The ground-state spin of V₈Cr₄ as a 12-site fragment of the kagome lattice

Sites 1, 2, 4, 5, 6, 8, 9, 11 are V⁴⁺ (s = 1/2); sites 3, 7, 10, 12 are Cr³⁺ (s = 3/2). H = Σ J Sᵢ·Sⱼ over 14 bonds (model values, cm⁻¹):
J = 30 on 3–4, 3–6, 7–8, 8–12, 9–10, 10–11
J = 20 on 1–2, 1–5, 2–5, 5–7, 6–8, 6–9, 7–12, 8–9
Without diagonalizing, which total spin from 0 to 10 has the least energy E(S)? M is the total Sᶻ.

Bounds are rounded outwards (lower ones down, upper ones up) unless marked “about”. Differences and the percentage come from the printed bounds.

Lieb–Mattis fails on the loop 1–2–5–1, with its 3 antiferromagnetic bonds. A best collinear state turns 2, 4, 6, 7, 10 down and frustrates 1–5, 8–9, 8–12, for an energy −225 + 2×32.5 = −160 and |M| = 1. Others tie with it at |M| = 0 and 2.

S(A) sums the spins on the sites A, and a ⊗ b → c gives the sizes of two spins and of their sum. In a coupled state Sᵢ acts as gᵢS(A) (projection theorem), with g = 1 at first. Joining A to B adds the energy K times the product S(A)·S(B), where K = Σ J gᵢgⱼ over the bonds between them:
  Align S(4,6) to 1: g = 1/2.
  Align S(9,11) to 1: g = 1/2.
  S₁ with S₂, 1/2 ⊗ 1/2 → 0: product (0 − 0.75 − 0.75)/2 = −0.75, K = 20, energy −15.
  S(9,11) with S₁₀, 1 ⊗ 3/2 → 1/2: product (0.75 − 2 − 3.75)/2 = −2.5, K = 2×30×(1/2) = 30, energy −75; g scales by (2 − 2.5)/0.75 = −2/3 and 5/3.
  S₅ with S₇, 1/2 ⊗ 3/2 → 1: product (2 − 0.75 − 3.75)/2 = −1.25, K = 20, energy −25; g scales by (0.75 − 1.25)/2 = −1/4 and 5/4.
  S(5,7) with S₁₂, 1 ⊗ 3/2 → 1/2: product (0.75 − 2 − 3.75)/2 = −2.5, K = 20×(5/4) = 25, energy −62.5; g scales by (2 − 2.5)/0.75 = −2/3 and 5/3.
  S(5,7,12) with S₈, 1/2 ⊗ 1/2 → 0: product (0 − 0.75 − 0.75)/2 = −0.75, K = 30×(−5/6) + 30×(5/3) = 25, energy −18.75.
  S(4,6) with S(9,10,11), 1 ⊗ 1/2 → 3/2: product (3.75 − 2 − 0.75)/2 = 0.5, K = 20×(−1/3)×(1/2) = −10/3, energy −5/3; g scales by (2 + 0.5)/3.75 = 2/3 and 1/3.
  S₃ with S(4,6,9,10,11), 3/2 ⊗ 3/2 → 0: product (0 − 3.75 − 3.75)/2 = −3.75, K = 2×30×(1/3) = 20, energy −75.
So min E ≤ −15 − 2×75 − 25 − 62.5 − 18.75 − 5/3 = −3275/12, with S = 0. A matrix-product state certifies E(0) ≤ −275.82. Any sector with a lower bound above that is out.

Split H − 30M into solvable pieces, whose minima add up to a lower bound. M′ is a piece's own M:
  20 S₅·S₇ is least at 1/2 ⊗ 3/2 → 1: 20×(−1.25) = −25
  30 S₃·S(4,6) − 30M′ is least at 3/2 ⊗ 1 → 1/2: 30×(−2.5) − 30×(1/2) = −90; likewise S₁₀·S(9,11)
  10 S₈·S(7,12) is least at 1/2 ⊗ 3 → 5/2: 10×(−2) = −20
  10 S(1,2,5)² − 30M′ is least at spin 1/2: 10×0.75 − 30×(1/2) = −7.5
  10 S(6,8,9)² is least at spin 1/2: 10×0.75 = 7.5
  10 S(7,8,12)² − 30M′ is least at spin 1/2: 10×0.75 − 30×(1/2) = −7.5
Bonds in several pieces get their full J: 20 + 10 = 30 on 7–8, 8–12 (and bonds equivalent by symmetry). The pieces' fields total 30 on every site. Subtract the squares' s(s+1) terms, 127.5. The sum is −25 − 2×90 − 20 − 7.5 + 7.5 − 7.5 − 127.5 = −360, so at M = S, E(S) ≥ −360 + 30S. That reaches −275.82 at S ≈ 2.81, and excludes S ≥ 3.

A moment bound minimizes ⟨H⟩ requiring only ⟨O†O⟩ ≥ 0 for spin polynomials O of a given degree (at degree 3, scalars and vectors on connected sites), and that S² acts as S(S+1) in the moments used. Optimality adds two facts about a sector's lowest state: ⟨[H, Sᵢ·Sⱼ×Sₖ]⟩ = 0, and ⟨[O, [H, O]]⟩ ≥ 0 for O = Σ c Sᵢ·Sⱼ. Certified bounds on E(S) (costs are for S = 0), with a dash where one wasn't run:
S | multiplets | degree 1 (35 moments, <0.1 s) ≥ | degree 2 (717, 0.5 s) ≥ | + optimality (717, 1 s) ≥ | + degree 3 (1170, 2 s) ≥ | trial ≤
0 | 604 | −371.50 | −276.29 | −276.12 | −275.83 | −275.82
1 | 1606 | −367.48 | −275.46 | −275.27 | −274.66 | −274.62
2 | 2098 | −357.45 | −267.51 | – | – | –
The spins not listed are already excluded.

Degree 1 removes none; degree 2 removes S = 1 and 2. E(0) is enclosed to 0.01 cm⁻¹ (0.0036% of 275.82). So the ground state has S = 0. The lowest level of another spin lies between −274.66 + 275.82 = 1.16 and −274.62 + 275.83 = 1.21 cm⁻¹ higher. In H − hM, no higher spin crosses before h = 1.16 cm⁻¹, about 1.2 T at g = 2 (0.9337 cm⁻¹ per tesla).

Uncertified, symmetrized ⟨Sᵢ·Sⱼ⟩ at S = 0 in the last relaxation (trial state in brackets), for one bond of each symmetry class: −0.75 (−0.75) on 1–2, 0.00 (0.00) on 1–5, −1.25 (−1.25) on 3–4, −1.22 (−1.22) on 3–6, −1.23 (−1.23) on 5–7, −0.08 (−0.08) on 6–8, −0.15 (−0.15) on 6–9, 0.48 (0.48) on 7–8, −3.03 (−3.03) on 7–12, −1.19 (−1.19) on 8–12.